A particle in a floor plan of 15 rectangles

· · A · · ·
· B C D E F
G H I · · ·
J K L M · ·
· · N O · ·

The columns are 3, 2, 2, 1, 2 and 1 wide, and the rows, from the top, 1, 1, 1, 1 and 2 high. Bound the lowest eigenvalue λ of the continuum −∇² in the lettered region, with ψ = 0 on its walls. How much does λ rise when one rectangle is removed?

Bounds, including those on each rise, are rounded outwards (lower ones down, upper ones up). Gaps and rises come from the printed bounds.

Enlarging the region lowers λ, so the enclosing 11×6 box gives λ ≥ π²(1/121 + 1/36) ≥ 0.3557. Rounding it into a disc of the same area 31 also lowers it (Faber–Krahn), so λ ≥ 2.4048²π/31 ≥ 0.5860. Along a wall-to-wall chord of length ℓ, the kinetic energy is at least π²/ℓ² per unit probability. Summed over the axis-parallel chords through a point, 1/ℓ² is 1/64 + 1/36 = 25/576 in C and L; 1/49 + 1/36 = 85/1764 in I; 1/64 + 1/9 = 73/576 in B, K and M; 1/49 + 1/9 = 58/441 in H; 1/36 + 1/9 = 5/36 in N; 1/9 + 1/9 = 2/9 in O; and no less in A, D, E, F, G and J. So λ ≥ 25π²/576 ≥ 0.4283.

The inscribed 4×3 rectangle BCHIKL gives λ ≤ 25π²/144 ≤ 1.714. A better trial state mixes the normalized ground states of four rectangles, each extended by zero: u₁ on BCHIKL (4×3, level 1.714), u₂ on LMNO (3×3, level 2.194), u₃ on GHIJKL (7×2, level 2.669) and u₄ on ACILN (2×6, level 2.742). Where they overlap, (∫uᵢuⱼ, ∫∇uᵢ·∇uⱼ) is (0.0481, −0.227) for u₁u₂; (0.564, 0.733) for u₁u₃; (0.492, 0.439) for u₁u₄; (0.0391, −0.160) for u₂u₃; (0.486, 0.667) for u₂u₄; (0.207, 0.0987) for u₃u₄. These are rounded to the safe side, and ψ = 10u₁ + 5u₂ + 2u₃ + 3u₄ has ∫ψ² ≥ 212.736 and ∫|∇ψ|² ≤ 312.5584, so λ ≤ 1.470.

Hersch's method gives each shared edge its own number p, and adds p∫ψ² over that edge to the energy on one side and −p∫ψ² on the other, which changes nothing in total. Each rectangle then separates into intervals with these Robin coefficients at their ends (∞ at walls), and λ is at least the lowest rectangle's level. The table gives each interval's two coefficients and its ground state, with rounded constants and coordinates measured within the rectangle, and adds up the exact levels, each rounded down.

rectangle | x ends: ground state | y ends: ground state | level ≥
A | (∞, ∞): sin(πx/2) | (−1.4, ∞): sinh(1.14(1−y)) | 2.467 − 1.301 = 1.166
B | (∞, −0.34): sin(0.475x) | (−0.67, ∞): sin(0.963(1−y)) | 0.225 + 0.927 = 1.152
C | (0.34, 2.95): sin(0.839(2−x) + 0.28) | (−0.33, 1.4): sin(0.667(1−y) + 0.44) | 0.704 + 0.444 = 1.148
D | (−2.95, 2.95): exp(−2.95x) | (∞, ∞): sin(πy) | −8.703 + 9.869 = 1.166
E | (−2.95, 2.97): sinh(2.95(2−x) + 2.8) | (∞, ∞): sin(πy) | −8.703 + 9.869 = 1.166
F | (−2.97, ∞): sinh(2.95(1−x)) | (∞, ∞): sin(πy) | −8.726 + 9.869 = 1.143
G | (∞, −1.4): sinh(1.40x) | (0.35, ∞): sin(1.77(1−y)) | −1.959 + 3.120 = 1.161
H | (1.4, −0.25): sin(0.354x + 0.25) | (0.46, 0.67): cos(1.01y − 0.43) | 0.125 + 1.023 = 1.148
I | (0.25, ∞): sin(0.918(2−x)) | (0, 0.33): cos(0.545y) | 0.843 + 0.296 = 1.139
J | (∞, −0.77): sinh(0.753x) | (∞, −0.35): sin(1.31y) | −0.568 + 1.715 = 1.147
K | (0.77, −0.58): sinh(0.561x + 0.93) | (∞, −0.46): sin(1.21y) | −0.315 + 1.455 = 1.140
L | (0.58, 1.43): sin(0.828(2−x) + 0.53) | (0.54, 0): cos(0.675(1−y)) | 0.686 + 0.455 = 1.141
M | (−1.43, ∞): sinh(1.19(1−x)) | (0.04, ∞): sin(1.60(1−y)) | −1.407 + 2.546 = 1.139
N | (∞, 0.8): sin(1.10x) | (∞, −0.54): sinh(0.247y) | 1.209 − 0.061 = 1.148
O | (−0.8, ∞): sin(0.759(1−x)) | (∞, −0.04): sin(0.759y) | 0.576 + 0.576 = 1.152

Hence λ ≥ 1.139, set by I and M. Subdividing tightens this. Each row below uses the optimal p on its grid for the lower bound, and Rayleigh–Ritz with piecewise biquadratic functions for the upper one. Graded parts grow as 1:3:5:… from both ends.

parts per side | numbers p | functions | lower | upper | gap/upper | time
1 | 18 | 37 | 1.145 | 1.322 | 13% | 9 ms
2 equal | 96 | 193 | 1.206 | 1.302 | 7.4% | 20 ms
4 equal | 432 | 865 | 1.248 | 1.293 | 3.5% | 50 ms
8 equal | 1824 | 3649 | 1.269 | 1.290 | 1.6% | 0.3 s
8 graded | 1824 | 3649 | 1.277 | 1.288 | 0.85% | 0.2 s
16 graded | 7488 | 14977 | 1.2845 | 1.2874 | 0.23% | 0.9 s

The certificate's 1.139 closes 79% of the gap between Faber–Krahn's 0.5860 and the upper bound 1.2874.

Removing a rectangle can only raise λ. The same method encloses the new level, here for seven of the rectangles, favouring the well-occupied ones, beside the (uncertified) probability that each held before. Rises are measured from [1.2845, 1.2874].

removed | probability | lower | upper | rise
C, which cuts off A and DEF | 11% | 1.714 | 1.722 | 33% to 35%
H | 19% | 1.815 | 1.821 | 40% to 42%
I | 25% | 2.167 | 2.169 | 68% to 69%
K | 7.5% | 1.753 | 1.761 | 36% to 38%
L, which cuts off MNO | 19% | 2.022 | 2.032 | 57% to 59%
M | 0.7% | 1.356 | 1.361 | 5.3% to 6.0%
O | 1.2% | 1.345 | 1.350 | 4.4% to 5.1%